Keeping one direction of a positive remainder for a cosine potential between two walls

(a) A particle on 0 < θ < π, with ψ = 0 at both ends, has H = −d²/dθ² + V with V = cos 2θ + 2 cos 4θ (ħ²/2m = 1). E₀ is its lowest energy. Compare V with a solvable potential, then improve that bound by the Cauchy–Schwarz inequality.
(b) As in (a), with V = 2 cos 2θ + 2 cos 4θ.
(c) As in (a), with V = 4 cos 2θ + 2 cos 4θ.

Bounds are rounded outwards (lower ones down, upper ones up). Percentages come from the rounded numbers as printed.

(a) Writing ψ = f(θ) sin θ turns H into −∇² + V on f, where ∇²f = f″ + 2f′ cot θ, with weight sin²θ, and V gains the constant 1. With c = cos θ ∈ [−1, 1] and the constant 1 included, V = 16c⁴ − 14c² + 2.

Without V, H₀ has the levels n(n + 2), with φ = 1 at energy e₀ = 0 and a gap Δ = 3 above it. The remainder P = V + 9/8 is nonnegative,
  V + 9/8 = 16c⁴ − 14c² + 25/8 = 16(c² − 7/16)² + 1/16 ≥ 0
and dropping it gives E₀ ≥ −9/8.

Keep instead P ≥ |Pφ⟩⟨Pφ|/⟨P⟩ and H₀ ≥ e₀ + Δ(1 − |φ⟩⟨φ|). Their sum exceeds e₀ by at least the lower eigenvalue δ of a 2 × 2 matrix on the span of φ and Pφ, with trace Δ + ⟨P²⟩/⟨P⟩ and determinant Δ⟨P⟩. Averaging over the normalized measure, ⟨cⁿ⁺²⟩/⟨cⁿ⟩ = (n + 1)/(n + 4) and odd moments vanish, so ⟨c²⟩ = 1/4, ⟨c⁴⟩ = 1/8, ⟨c⁶⟩ = 5/64 and ⟨c⁸⟩ = 7/128. Then
  ⟨P⟩ = ⟨16c⁴ − 14c² + 25/8⟩ = 2 − 7/2 + 25/8 = 13/8
  ⟨P²⟩ = ⟨256c⁸ − 448c⁶ + 296c⁴ − 175c²/2 + 625/64⟩ = 14 − 35 + 37 − 175/8 + 625/64 = 249/64
  trace = 3 + (249/64)/(13/8) = 561/104 and determinant = 39/8
so E₀ ≥ −9/8 + δ = −9/8 + 561/208 − √((561/208)² − 39/8) > 0.0231. From above, φ itself gives E₀ ≤ −9/8 + 13/8 = 1/2 = 0.5.

Take f = 1 + c² − c⁴, so that f′ = (4c³ − 2c) sin θ. With ⟨c¹⁰⟩ = 21/512 and ⟨c¹²⟩ = 33/1024 as well,
  norm = ⟨c⁸ − 2c⁶ − c⁴ + 2c² + 1⟩ = 7/128 − 5/32 − 1/8 + 1/2 + 1 = 163/128
  kinetic = ⟨−16c⁸ + 32c⁶ − 20c⁴ + 4c²⟩ = −7/8 + 5/2 − 5/2 + 1 = 1/8
  potential = ⟨16c¹² − 46c¹⁰ + 14c⁸ + 42c⁶ − 14c⁴ − 10c² + 2⟩ = 33/64 − 483/256 + 49/64 + 105/32 − 7/4 − 5/2 + 2 = 109/256
and E₀ ≤ (1/8 + 109/256)/(163/128) = 141/326 < 0.4326.

So 0.0231 ≤ E₀ ≤ 0.4326, a gap of 16% of the zero-point energy (2.49). Numerically (uncertified) E₀ ≈ 0.42763. On the same scale the lower bounds −1.1250 and 0.0231 miss it by 62% and 16%, and the upper bounds 0.5000 and 0.4326 by 2.9% and 0.20%. The projection recovers 74% of what dropping P lost.

(b) With c = cos θ ∈ [−1, 1] and the constant 1 included, V = 16c⁴ − 12c² + 1.

Without V, H₀ has the levels n(n + 2), with φ = 1 at energy e₀ = 0 and a gap Δ = 3 above it. The remainder P = V + 5/4 is nonnegative,
  V + 5/4 = 16c⁴ − 12c² + 9/4 = 16(c² − 3/8)² ≥ 0
and dropping it gives E₀ ≥ −5/4.

Averaging over the normalized measure, ⟨cⁿ⁺²⟩/⟨cⁿ⟩ = (n + 1)/(n + 4) and odd moments vanish, so ⟨c²⟩ = 1/4, ⟨c⁴⟩ = 1/8, ⟨c⁶⟩ = 5/64 and ⟨c⁸⟩ = 7/128. Then
  ⟨P⟩ = ⟨16c⁴ − 12c² + 9/4⟩ = 2 − 3 + 9/4 = 5/4
  ⟨P²⟩ = ⟨256c⁸ − 384c⁶ + 216c⁴ − 54c² + 81/16⟩ = 14 − 30 + 27 − 27/2 + 81/16 = 41/16
  trace = 3 + (41/16)/(5/4) = 101/20 and determinant = 15/4
so E₀ ≥ −5/4 + δ = −5/4 + 101/40 − √((101/40)² − 15/4) = 51/40 − √4201/40 > −0.3454. From above, φ itself gives E₀ ≤ −5/4 + 5/4 = 0.

Take f = 1 + 3c²/5 − 4c⁴/5, so that f′ = (16c³/5 − 6c/5) sin θ. With ⟨c¹⁰⟩ = 21/512 and ⟨c¹²⟩ = 33/1024 as well,
  norm = ⟨16c⁸/25 − 24c⁶/25 − 31c⁴/25 + 6c²/5 + 1⟩ = 7/200 − 3/40 − 31/200 + 3/10 + 1 = 221/200
  kinetic = ⟨−256c⁸/25 + 448c⁶/25 − 228c⁴/25 + 36c²/25⟩ = −14/25 + 7/5 − 57/50 + 9/25 = 3/50
  potential = ⟨256c¹²/25 − 576c¹⁰/25 − 192c⁸/25 + 828c⁶/25 + 9c⁴/25 − 54c²/5 + 1⟩ = 33/100 − 189/200 − 21/50 + 207/80 + 9/200 − 27/10 + 1 = −41/400
and E₀ ≤ (3/50 − 41/400)/(221/200) = −1/26 < −0.0384.

So −0.3454 ≤ E₀ ≤ −0.0384, a gap of 14% of the zero-point energy (2.21). Numerically (uncertified) E₀ ≈ −0.04016. On the same scale the lower bounds −1.2500 and −0.3454 miss it by 55% and 14%, and the upper bounds 0.0000 and −0.0384 by 1.8% and 0.080%. The projection recovers 75% of what dropping P lost.

(c) With c = cos θ ∈ [−1, 1] and the constant 1 included, V = 16c⁴ − 8c² − 1.

Without V, H₀ has the levels n(n + 2), with φ = 1 at energy e₀ = 0 and a gap Δ = 3 above it. The remainder P = V + 2 is nonnegative,
  V + 2 = 16c⁴ − 8c² + 1 = 16(c² − 1/4)² ≥ 0
and dropping it gives E₀ ≥ −2.

Averaging over the normalized measure, ⟨cⁿ⁺²⟩/⟨cⁿ⟩ = (n + 1)/(n + 4) and odd moments vanish, so ⟨c²⟩ = 1/4, ⟨c⁴⟩ = 1/8, ⟨c⁶⟩ = 5/64 and ⟨c⁸⟩ = 7/128. Then
  ⟨P⟩ = ⟨16c⁴ − 8c² + 1⟩ = 2 − 2 + 1 = 1
  ⟨P²⟩ = ⟨256c⁸ − 256c⁶ + 96c⁴ − 16c² + 1⟩ = 14 − 20 + 12 − 4 + 1 = 3
  trace = 3 + 3 = 6 and determinant = 3
so E₀ ≥ −2 + δ = −2 + 3 − √(3² − 3) = 1 − √6 > −1.450. From above, φ itself gives E₀ ≤ −2 + 1 = −1.

Take f = 1 − c⁴/2, so that f′ = 2c³ sin θ. With ⟨c¹⁰⟩ = 21/512 and ⟨c¹²⟩ = 33/1024 as well,
  norm = ⟨c⁸/4 − c⁴ + 1⟩ = 7/512 − 1/8 + 1 = 455/512
  kinetic = ⟨−4c⁸ + 4c⁶⟩ = −7/32 + 5/16 = 3/32
  potential = ⟨4c¹² − 2c¹⁰ − 65c⁸/4 + 8c⁶ + 17c⁴ − 8c² − 1⟩ = 33/256 − 21/256 − 455/512 + 5/8 + 17/8 − 2 − 1 = −559/512
and E₀ ≤ (3/32 − 559/512)/(455/512) = −73/65 < −1.123.

So −1.450 ≤ E₀ ≤ −1.123, a gap of 17% of the zero-point energy (1.88). Numerically (uncertified) E₀ ≈ −1.1243. On the same scale the lower bounds −2.000 and −1.450 miss it by 47% and 17%, and the upper bounds −1.000 and −1.123 by 6.6% and 0.069%. The projection recovers 63% of what dropping P lost.